Handy–Bessis bounds for the potential 4/r + r² (five dimensions, ℓ = 3)

A particle in five dimensions has H = ½p² + V(r), with V = 4/r + r² and ħ = m = 1. Its angular momentum is ℓ = 3. Bound the lowest level of this sector, E₀.

Bounds, including derived ones, are rounded outwards (lower ones down, upper ones up). Widths and widening factors come from the printed numbers, and keep two significant digits.

The reduced radial function u obeys −0.5u″ + Uu = Eu, with U = 10r⁻² + 4r⁻¹ + r², and vanishes at the origin like r⁵. The lowest state has no node, so μₜ = ∫rᵗ Gu dr, with G = r⁵, are the moments of a positive measure. For a test function Gh, (H − E)Gh = GR with
  R = −0.5h″ − 5r⁻¹h′ + (r² + 4r⁻¹ − E)h.
At E = E₀, ∫GRu dr = 0. Taking h = rᵗ gives
  μₜ₊₂ − Eμₜ + 4μₜ₋₁ − 0.5t(t + 9)μₜ₋₂ = 0
With μ₀ = 1, in terms of E, μ₁ and μ₋₁,
  μ₂ = E − 4μ₋₁
  μ₃ = −4 + Eμ₁ + 5μ₋₁
  μ₄ = 11 + E² − 4μ₁ − 4Eμ₋₁
  μ₅ = −8E + 18μ₁ + E²μ₁ + 16μ₋₁ + 5Eμ₋₁

Their Hankel matrix must be positive, also when weighted by r⁻¹. For instance,
  μ₂ − μ₁² = E − 4μ₋₁ − μ₁² ≥ 0
  μ₁μ₃ − μ₂² = −E² − 4μ₁ + 8Eμ₋₁ + Eμ₁² + 5μ₁μ₋₁ − 16μ₋₁² ≥ 0
Where that fails, some h has R > 0, which the integral above forbids at E₀. At E = 9.5,
  h = r⁴ − 14r³ + 74r² − 175.1r + 156.86
  h′ = 4r³ − 42r² + 148r − 175.1
  h″ = 12r² − 84r + 148
  R = r⁶ − 14r⁵ + 64.5r⁴ − 38.1r³ − 628.14r² + 2211.45r − 3004.57 + 1502.94r⁻¹
R is positive for r > 0, with minimum 0.19 at r ≈ 1.83. As h > 0 too, the local energy E + R/h exceeds E, and E₀ > 9.5 (Barta).
At E = 10.4,
  h = r⁶ − 18r⁵ + 130r⁴ − 470r³ + 847r² − 595.7r − 31
  h′ = 6r⁵ − 90r⁴ + 520r³ − 1410r² + 1694r − 595.7
  h″ = 30r⁴ − 360r³ + 1560r² − 2820r + 1694
  R = r⁸ − 18r⁷ + 119.6r⁶ − 278.8r⁵ − 622r⁴ + 5442.3r³ − 14099.8r² + 18043.28r − 11377.4 + 2854.5r⁻¹
R is positive for r > 0, with minimum 0.067 at r ≈ 2.45. Here h changes sign at r ≈ 3.02. Kept only where h < 0, so that hR < 0, the test function is a trial state of energy below E, so E₀ < 10.4.
The table has the best bounds found as more moments are used, each with an exactly checked h. Diagonalization guides the search for E. The interval's width is relative to the first excitation energy in this sector, E₁ − E₀ ≈ 2.75.

moments up to | matrix size | E₀ | width | seconds
r² | 2 | ≥ 4.7 | — | 0.02
r⁴ | 3 | ≥ 8.2 | — | 0.02
r⁶ | 4 | [9.58, 15.6] | 2.2 | 0.04
r⁸ | 5 | [9.66, 10.27] | 0.22 | 0.03
r¹⁰ | 6 | [9.78, 9.909] | 0.047 | 0.04
r¹² | 7 | [9.872, 9.907] | 0.013 | 0.04
r¹⁴ | 8 | [9.8770, 9.8846] | 0.0028 | 0.08
r¹⁶ | 9 | [9.8793, 9.88050] | 4.4×10⁻⁴ | 0.07
r²⁰ | 11 | [9.880217, 9.880277] | 2.2×10⁻⁵ | 0.1
r²⁴ | 13 | [9.88024374, 9.8802459] | 7.9×10⁻⁷ | 0.1
r²⁸ | 15 | [9.88024413, 9.88024419] | 2.2×10⁻⁸ | 0.3

With moments up to r¹⁰: leaving out the matrix weighted by r⁻¹ widens the interval to [3.5, 23.5], by a factor of 160. Any positive factor may multiply both the measure and the test function, which changes the recursion. With moments up to r¹⁰, and factors scaled to the diagonalized state's size:

factor | E₀ | width
exp(−r) | [9.870, 9.913] | 0.016
exp(−3r) | [9.8766, 9.891] | 0.0052
exp(−7r) | [9.862, 10.03] | 0.061
exp(−0.3r²) | [9.8792, 9.8829] | 0.0013
exp(−0.6r²) | [9.8802409, 9.880251] | 3.7×10⁻⁶
exp(−1.6r²) | ≤ 10.08 | —

With the factor exp(−0.6r²),
  R = −0.5h″ + (1.2r − 5r⁻¹)h′ + (0.28r² + 6.6 + 4r⁻¹ − E)h
  0.28μₜ₊₂ + [0.6(2t + 11) − E]μₜ + 4μₜ₋₁ − 0.5t(t + 9)μₜ₋₂ = 0
At E = 9.878,
  h = r⁴ − 6.6r³ + r² + 38.9r + 49.9
  h′ = 4r³ − 19.8r² + 2r + 38.9
  h″ = 12r² − 39.6r + 2
  R = 0.28r⁶ − 1.848r⁵ + 1.802r⁴ + 12.7668r³ − 39.306r² + 41.9658r − 18.9722 + 5.1r⁻¹
R is positive for r > 0, with minimum 0.017 at r ≈ 1.87. Also h > 0, so E₀ > 9.878.
At E = 9.91,
  h = r² − 3.7r − 2.5
  h′ = 2r − 3.7
  h″ = 2
  R = 0.28r⁴ − 1.036r³ − 1.61r² + 11.807r − 17.525 + 8.5r⁻¹
R is positive for r > 0, with minimum 0.040 at r ≈ 2.31. Here h changes sign at r ≈ 4.28, so E₀ < 9.91.

moments up to | E₀ with this factor | width | seconds
r² | ≥ 9.71 | — | 0.02
r⁴ | [9.72, 9.899] | 0.065 | 0.03
r⁶ | [9.8785, 9.889] | 0.0038 | 0.04
r⁸ | [9.87998, 9.88034] | 1.3×10⁻⁴ | 0.04
r¹⁰ | [9.8802409, 9.880251] | 3.7×10⁻⁶ | 0.04
r¹² | [9.88024404, 9.88024426] | 8.0×10⁻⁸ | 0.06

Together, these bounds put E₀ in [9.88024413, 9.88024419].

Perturbation theory about the Coulomb potential −15/r, whose lowest state is r⁵ exp(−3r), multiplies that state by 1 + h₁ + h₂ + …, with
  h₁ = (171r − 15r² − 5r³)/45
  h₂ = (977406r² − 189250r³ − 49185r⁴ + 5940r⁵ + 900r⁶)/145800
Its partial sums, of the terms as rounded, compare with the best bounds on E₀ as follows.

order | energy term | sum | (sum − nearer bound)/(E₁ − E₀)
0 and 1 | 317/30 ≈ 10.567 | 10.567 | 0.25
2 | ≈ −1.541 | 9.026 | −0.31
3 | ≈ 1.917 | 10.943 | 0.39
4 | ≈ −2.508 | 8.435 | −0.53
5 | ≈ 5.673 | 14.108 | 1.5
6 | ≈ −33.411 | −19.303 | −11

Let E* be the lowest level for ℓ = 4. With test functions r⁶ exp(−0.6r²) h,
  R = −0.5h″ + (1.2r − 6r⁻¹)h′ + (0.28r² + 7.8 + 4r⁻¹ − E)h
  0.28μₜ₊₂ + [0.6(2t + 13) − E]μₜ + 4μₜ₋₁ − 0.5t(t + 11)μₜ₋₂ = 0
  μ₂ = (−195 + 25E − 100μ₋₁)/7
  μ₃ = (−100 − 225μ₁ + 25Eμ₁ + 150μ₋₁)/7
  μ₄ = (52000 − 11250E + 625E² − 700μ₁ + 25500μ₋₁ − 2500Eμ₋₁)/49
At E = 11.116,
  h = r⁴ − 6r³ − 3r² + 42.2r + 65.7
  h′ = 4r³ − 18r² − 6r + 42.2
  h″ = 12r² − 36r − 6
  R = 0.28r⁶ − 1.68r⁵ + 0.644r⁴ + 14.112r³ − 32.856r² + 24.7048r − 10.0612 + 9.6r⁻¹
R is positive for r > 0, with minimum 0.078 at r ≈ 1.94. Also h > 0, so E* > 11.116.
At E = 11.17,
  h = r² − 3.4r − 3.4
  h′ = 2r − 3.4
  h″ = 2
  R = 0.28r⁴ − 0.952r³ − 1.922r² + 11.378r − 15.142 + 6.8r⁻¹
R is positive for r > 0, with minimum 0.057 at r ≈ 2.40. Here h changes sign at r ≈ 4.21, so E* < 11.17.
Moments up to r¹² put E* in [11.11992830, 11.11992847], and E* − E₀ in [1.23968411, 1.23968434].